LiHe₃⁸⁺ as a long rectangle: a lower bound from the local energy, built term by term

An electron moves around these fixed nuclei, with positions (x, y, z) in bohr:
  1: charge 3 at (0.63, 0.31, 0)
  2: charge 2 at (0.63, −0.69, 0)
  3: charge 2 at (−1.37, 0.31, 0)
  4: charge 2 at (−1.37, −0.69, 0)
E is the ground-state energy. In atomic units, without the constant repulsion between the nuclei, H = −∇²/2 + V, where V is the sum over the nuclei of −(charge)/(distance from the nucleus). Write Δ for ∇².
A variational calculation with many Gaussians gives E ≈ −8.58 (computed). The task is to prove a lower bound without a basis set.

Terms that are alike share a coefficient, and are written as sums:
  Σ is over all the nuclei
  Σ_A is over nucleus 1
  Σ_B is over nucleus 2
  Σ_C is over nucleus 3
  Σ_D is over nucleus 4
  Σ_K is over the pair (1, 2), 1.0 apart
  Σ_M is over the pair (1, 3), 2.0 apart
  Σ_N is over the pair (2, 4), 2.0 apart
  Σ_O is over the pair (1, 4), 2.2 apart
  Σ_P is over the pair (2, 3), 2.2 apart
Inside a sum, a is the electron's distance from the first nucleus and b from the second. So |∇a| = 1 and Δa = 2/a, and c = ∇a·∇b is the cosine of the angle between the directions to the two nuclei. Also r² = x² + y² + z².

The local energy of φ = exp(−S) is
  W = Hφ/φ = V + ΔS/2 − |∇S|²/2.
For any state ψ, integration by parts gives ⟨ψ|H − W|ψ⟩ = ∫|∇ψ − ψ∇φ/φ|²/2 ≥ 0, so E ≥ inf W (Barta's inequality). Here S must be finite inside the region. It may have cusps, but no kink across a surface, which would add a delta function to W. W is concave in the coefficients of S, so optimizing them is a convex problem with one constraint for each configuration, and only a few constraints are active. Adding a multiple of f to S changes W at the rate Δf/2 − ∇S·∇f. It can raise the best bound by at most its coefficient times the sum of these rates, weighted by the active constraints' Lagrange multipliers. Limits are for ε → 0⁺. Where W diverges, the constraint is that its leading coefficient is not negative, and the rates are those of that coefficient. The rates use the printed coefficients. Multipliers and optimized values are only computed. The multipliers add up to 1, apart from those where W diverges, and negligible ones are left out. “Proved” means that W ≥ the bound was verified for all configurations by interval arithmetic on boxes, with 1/r as a coordinate far away, and with each pole bounded through its coefficient. Proved bounds are rounded down, and the gaps and their percentages come from the bounds and E as printed.

Start with S = α Σ_A(a) + β Σ_B(a) + γ Σ_C(a) + δ Σ_D(a), a product of orbitals on all the nuclei. W's poles at the nuclei must not be negative, so α ≥ 3, β ≥ 2, γ ≥ 2 and δ ≥ 2. But far away all the ∇a are parallel, so |∇S|² tends to at least 81, and the best bound is only −81/2. S needs each cusp only near its own nucleus.

Each new term comes from a scan of simple ones, with additive constants sized from the variational calculation. Every candidate in turn is added, with all the coefficients roughly optimized, and one is picked by how close its bound comes to the computed E, with a penalty for a long formula. The other candidates shown are sampled afterwards, favouring those that gain, but leaving out any that beat it or nearly tie. Pairs of the candidates shown are tried too, though some may be skipped. A pair is kept only if it looks clearly better than those tried that include the term picked and have no tiny coefficient. The search also tries dropping a term that it added earlier, or changing any additive constant in it. These tries are reported only when they are adopted.

Round 1. About 440 candidates are tried for a term ηf, including these:
  f = ln(5 Σ_A(exp(−1.5a)) + Σ_B(exp(−1.5a)) + Σ_C(exp(−1.5a)) + Σ_D(exp(−1.5a))).
  f = 1/Σ(a), for which, with m for the sum, ∇m = Σ((1)∇a), Δm = Σ(2/a) and Δf = 2|∇m|²/m³ − Δm/m².
  f = Σ_N(a/(a + b)), Δf = Σ_N(2/(a(a + b)) − 2(2 + c)/(a + b)² − 2a/(b(a + b)²) + 4a(1 + c)/(a + b)³).
  f = Σ_M((a − b)⁴), Δf = Σ_M(8(a − b)³/a − 8(a − b)³/b + 24(1 − c)(a − b)²).
  f = Σ_N((a − b)²/(a + b)²), Δf = Σ_N(4(a − b)/(a(a + b)²) − 4(a − b)/(b(a + b)²) + 4(1 − c)/(a + b)² − 4(a − b)²/(a(a + b)³) − 4(a − b)²/(b(a + b)³) + 12(1 + c)(a − b)²/(a + b)⁴).
With all the coefficients optimized again:
  f | best η | bound
  ln(5 Σ_A(exp(−1.5a)) + Σ_B(exp(−1.5a)) + Σ_C(exp(−1.5a)) + Σ_D(exp(−1.5a))) | −3.1 | −8.84
  1/Σ(a) | −9.9 | −31.37
  Σ_N(a/(a + b)) | no gain (meaning under about 1% of what is left to gain)
  Σ_M((a − b)⁴) | −0.054 | −21.25
  Σ_N((a − b)²/(a + b)²) | −2.0 | −21.94
Keep ln(5 Σ_A(exp(−1.5a)) + Σ_B(exp(−1.5a)) + Σ_C(exp(−1.5a)) + Σ_D(exp(−1.5a))), so that S = α Σ_A(a) + β Σ_B(a) + γ Σ_C(a) + δ Σ_D(a) + η ln(5 Σ_A(exp(−1.5a)) + Σ_B(exp(−1.5a)) + Σ_C(exp(−1.5a)) + Σ_D(exp(−1.5a))).
With η = −3.1, δ = −0.03, γ = 0.05, β = 0.14 and α = −1.33, E ≥ −8.85 is proved, which leaves a gap of 0.27 to the computed E.
At the optimum, the active constraints are:
  (1) (0.49, −0.55, 0.36), 0.41 from nucleus 2: multiplier 0.71
  (2) (0.65, 0.49, 0), 0.18 from nucleus 1: multiplier 0.24
  (3) (−1.12, 0.6, 0), 0.38 from nucleus 3: multiplier 0.05

Round 2. About 440 candidates are tried for a term ζf, including these:
  f = Σ_K(ab/(1 + a + b)), Δf = Σ_K(2a/(b(1 + a + b)) + 2b/(a(1 + a + b)) + 2c/(1 + a + b) − 2a(2 + c)/(1 + a + b)² − 2b(2 + c)/(1 + a + b)² + 4ab(1 + c)/(1 + a + b)³).
  f = Σ_O(b/(0.5 + a)), Δf = Σ_O(2/(b(0.5 + a)) − 2b/(a(0.5 + a)²) − 2c/(0.5 + a)² + 2b/(0.5 + a)³).
  f = Σ_K(a/(1 + b)), Δf = Σ_K(2/(a(1 + b)) − 2a/(b(1 + b)²) − 2c/(1 + b)² + 2a/(1 + b)³).
  f = Σ_O(b/(1 + a)), Δf = Σ_O(2/(b(1 + a)) − 2b/(a(1 + a)²) − 2c/(1 + a)² + 2b/(1 + a)³).
  f = Σ_O(ab/(a + b)), Δf = Σ_O(2a/(b(a + b)) + 2b/(a(a + b)) + 2c/(a + b) − 2a(2 + c)/(a + b)² − 2b(2 + c)/(a + b)² + 4ab(1 + c)/(a + b)³).
With all the coefficients optimized again:
  f | rates at (1), (2), (3) | weighted sum | best ζ | bound
  Σ_K(ab/(1 + a + b)) | 0.040, 0.88, 0.39 | 0.26 | 0.68 | −8.779
  Σ_O(b/(0.5 + a)) | 1.9, −7.0, −1.1 | −0.39 | −0.015 | −8.844
  Σ_K(a/(1 + b)) | −0.68, 0.88, 0.42 | −0.25 | −0.62 | −8.737
  Σ_O(b/(1 + a)) | 1.1, −4.0, −0.92 | −0.23 | −0.059 | −8.834
  Σ_O(ab/(a + b)) | −0.49, 1.5, −0.59 | −0.017 | −0.27 | −8.844
Keep Σ_K(a/(1 + b)), so that S = α Σ_A(a) + β Σ_B(a) + γ Σ_C(a) + δ Σ_D(a) + η ln(5 Σ_A(exp(−1.5a)) + Σ_B(exp(−1.5a)) + Σ_C(exp(−1.5a)) + Σ_D(exp(−1.5a))) + ζ Σ_K(a/(1 + b)).
With ζ = −0.6, η = −2.8, δ = 0.13, γ = −0.078, β = 0.048 and α = −0.63, E ≥ −8.743 is proved, which leaves a gap of 0.16.
At the optimum, the active constraints are:
  (1) (0.76, −0.68, 0.41), 0.43 from nucleus 2: multiplier 0.43
  (2) (0.36, 0.51, 0), 0.34 from nucleus 1: multiplier 0.27
  (3) (0.4, 0.01, 0), 0.38 from nucleus 1: multiplier 0.15
  (4) (0.77, 0.26, 0), 0.15 from nucleus 1: multiplier 0.15

Round 3. About 440 candidates are tried for a term κf, including these:
  f = Σ_P(ln(0.2 + ab)), Δf = Σ_P(2a/(b(0.2 + ab)) + 2b/(a(0.2 + ab)) + 2c/(0.2 + ab) − a²/(0.2 + ab)² − b²/(0.2 + ab)² − 2abc/(0.2 + ab)²).
  f = ln(Σ_A(exp(−2.5a)) + 0.03 Σ_B(exp(−2.5a)) + Σ_C(exp(−2.5a)) + Σ_D(exp(−2.5a))).
  f = Σ_K(b/(1 + a)), Δf = Σ_K(2/(b(1 + a)) − 2b/(a(1 + a)²) − 2c/(1 + a)² + 2b/(1 + a)³).
  f = y/(0.5 + r²)², Δf = 24r²y/(0.5 + r²)⁴ − 20y/(0.5 + r²)³.
With all the coefficients optimized again:
  f | rates at (1), (2), (3), (4) | weighted sum | best κ | bound
  Σ_P(ln(0.2 + ab)) | −2.7, −0.39, 2.8, −0.42 | −0.91 | −0.049 | −8.714
  ln(Σ_A(exp(−2.5a)) + 0.03 Σ_B(exp(−2.5a)) + Σ_C(exp(−2.5a)) + Σ_D(exp(−2.5a))) | 3.66, 0.487, −0.903, −9.13 | 0.20 | 0.27 | −8.689
  Σ_K(b/(1 + a)) | 0.029, −1.2, 2.1, −0.86 | −0.13 | −0.056 | −8.734
  y/(0.5 + r²)² | −0.74, −5.3, 3.1, 1.3 | −1.1 | no gain
Keep ln(Σ_A(exp(−2.5a)) + 0.03 Σ_B(exp(−2.5a)) + Σ_C(exp(−2.5a)) + Σ_D(exp(−2.5a))), so that S = α Σ_A(a) + β Σ_B(a) + γ Σ_C(a) + δ Σ_D(a) + η ln(5 Σ_A(exp(−1.5a)) + Σ_B(exp(−1.5a)) + Σ_C(exp(−1.5a)) + Σ_D(exp(−1.5a))) + ζ Σ_K(a/(1 + b)) + κ ln(Σ_A(exp(−2.5a)) + 0.03 Σ_B(exp(−2.5a)) + Σ_C(exp(−2.5a)) + Σ_D(exp(−2.5a))).
With κ = 0.27, ζ = −0.5, η = −2.85, δ = 0.15, γ = −0.095, β = 0.03 and α = −0.074, E ≥ −8.692 is proved, which leaves a gap of 0.11.
At the optimum, the active constraints are:
  (1) (0.516, 0.206, 0.295), 0.33 from nucleus 1: multiplier 0.48
  (2) (0.97, −0.84, 0.06), 0.38 from nucleus 2: multiplier 0.18
  (3) (0.39, 0.54, 0), 0.33 from nucleus 1: multiplier 0.16
  (4) (0.82, 0.26, 0.01), 0.20 from nucleus 1: multiplier 0.15
  (5) (0, −1.15, 0), 0.78 from nucleus 2: multiplier 0.02
  (6) (−0.5, 0.46, 0), 0.88 from nucleus 3: multiplier 0.01

Round 4. About 430 candidates are tried for a term νf, including these:
  f = 1/Σ(1/(0.2 + a)), for which, with m for the sum, ∇m = Σ((−1/(0.2 + a)²)∇a), Δm = Σ(2/(0.2 + a)³ − 2/(a(0.2 + a)²)) and Δf = 2|∇m|²/m³ − Δm/m².
  f = x²/(0.5 + r²)², Δf = 2/(0.5 + r²)² − 28x²/(0.5 + r²)³ + 24r²x²/(0.5 + r²)⁴.
  f = 1/Σ(a).
  f = ln(Σ(1/(2 + a))), for which, with m for the sum, ∇m = Σ((−1/(2 + a)²)∇a), Δm = Σ(2/(2 + a)³ − 2/(a(2 + a)²)) and Δf = Δm/m − |∇m|²/m².
  f = ln(Σ_A(exp(−2.5a)) + Σ_B(exp(−2.5a)) + 30 Σ_C(exp(−2.5a)) + Σ_D(exp(−2.5a))).
  f = 1/Σ(1/(1 + a)), for which, with m for the sum, ∇m = Σ((−1/(1 + a)²)∇a), Δm = Σ(2/(1 + a)³ − 2/(a(1 + a)²)) and Δf = 2|∇m|²/m³ − Δm/m².
  f = Σ_K(a/(0.5 + b)), Δf = Σ_K(2/(a(0.5 + b)) − 2a/(b(0.5 + b)²) − 2c/(0.5 + b)² + 2a/(0.5 + b)³).
With all the coefficients optimized again:
  f | rates at (1), (2), (3), (4), (5), (6) | weighted sum | best ν | bound
  1/Σ(1/(0.2 + a)) | −0.19, −0.42, −0.32, 0.38, −0.40, 0.051 | −0.17 | −0.17 | −8.674
  x²/(0.5 + r²)² | −0.48, 0.35, 1.8, −1.6, 0.30, −1.8 | −0.13 | no gain
  1/Σ(a) | −0.064, 0.21, 0.0084, 0.11, 0.11, −0.027 | 0.027 | 0.37 | −8.683
  ln(Σ(1/(2 + a))) | −0.076, 0.48, 0.10, −0.11, 0.30, −0.081 | 0.055 | 1.4 | −8.663
  ln(Σ_A(exp(−2.5a)) + Σ_B(exp(−2.5a)) + 30 Σ_C(exp(−2.5a)) + Σ_D(exp(−2.5a))) | 0.81, 2.1, 0.47, −2.4, 3.5, −6.8 | 0.48 | 0.0063 | −8.688
  1/Σ(1/(1 + a)) | 0.012, −0.36, −0.13, 0.22, −0.29, 0.066 | −0.052 | −0.53 | −8.679
  Σ_K(a/(0.5 + b)) | 0.14, −0.70, −0.086, 1.4, −0.14, −0.26 | 0.13 | 0.16 | −8.670
Keep ln(Σ(1/(2 + a))), so that S = α Σ_A(a) + β Σ_B(a) + γ Σ_C(a) + δ Σ_D(a) + η ln(5 Σ_A(exp(−1.5a)) + Σ_B(exp(−1.5a)) + Σ_C(exp(−1.5a)) + Σ_D(exp(−1.5a))) + ζ Σ_K(a/(1 + b)) + κ ln(Σ_A(exp(−2.5a)) + 0.03 Σ_B(exp(−2.5a)) + Σ_C(exp(−2.5a)) + Σ_D(exp(−2.5a))) + ν ln(Σ(1/(2 + a))).
With ν = 1.3, κ = 0.27, ζ = −0.44, η = −3.24, δ = 0.17, γ = 0, β = 0.129 and α = −0.436, E ≥ −8.667 is proved, which leaves a gap of 0.087.

So far, S = −0.436 Σ_A(a) + 0.129 Σ_B(a) + 0.17 Σ_D(a) − 3.24 ln(5 Σ_A(exp(−1.5a)) + Σ_B(exp(−1.5a)) + Σ_C(exp(−1.5a)) + Σ_D(exp(−1.5a))) − 0.44 Σ_K(a/(1 + b)) + 0.27 ln(Σ_A(exp(−2.5a)) + 0.03 Σ_B(exp(−2.5a)) + Σ_C(exp(−2.5a)) + Σ_D(exp(−2.5a))) + 1.3 ln(Σ(1/(2 + a)))
gives E ≥ −8.667. The gap is 1.0% of the binding energy, −E.

The search went further. Those steps are left out, as each gained little or was not proved, but they did lead to a better bound. The best one proved is E ≥ −8.648, which leaves a gap of 0.068, and comes from
  S = −0.316 Σ_A(a) + 0.119 Σ_B(a) − 0.03 Σ_C(a) + 0.25 Σ_D(a) − 3.12 ln(5 Σ_A(exp(−1.5a)) + Σ_B(exp(−1.5a)) + Σ_C(exp(−1.5a)) + Σ_D(exp(−1.5a))) − 0.27 Σ_K(a/(1 + b)) + 0.32 ln(Σ_A(exp(−2.5a)) + 0.03 Σ_B(exp(−2.5a)) + Σ_C(exp(−2.5a)) + Σ_D(exp(−2.5a))) + 1.65 ln(Σ(1/(2 + a))) − 0.17 ln(Σ_A(exp(−1.5a)) + Σ_B(exp(−1.5a)) + 2 Σ_C(exp(−1.5a)) + Σ_D(exp(−1.5a))) + 0.2 Σ_O(1/(a + b)).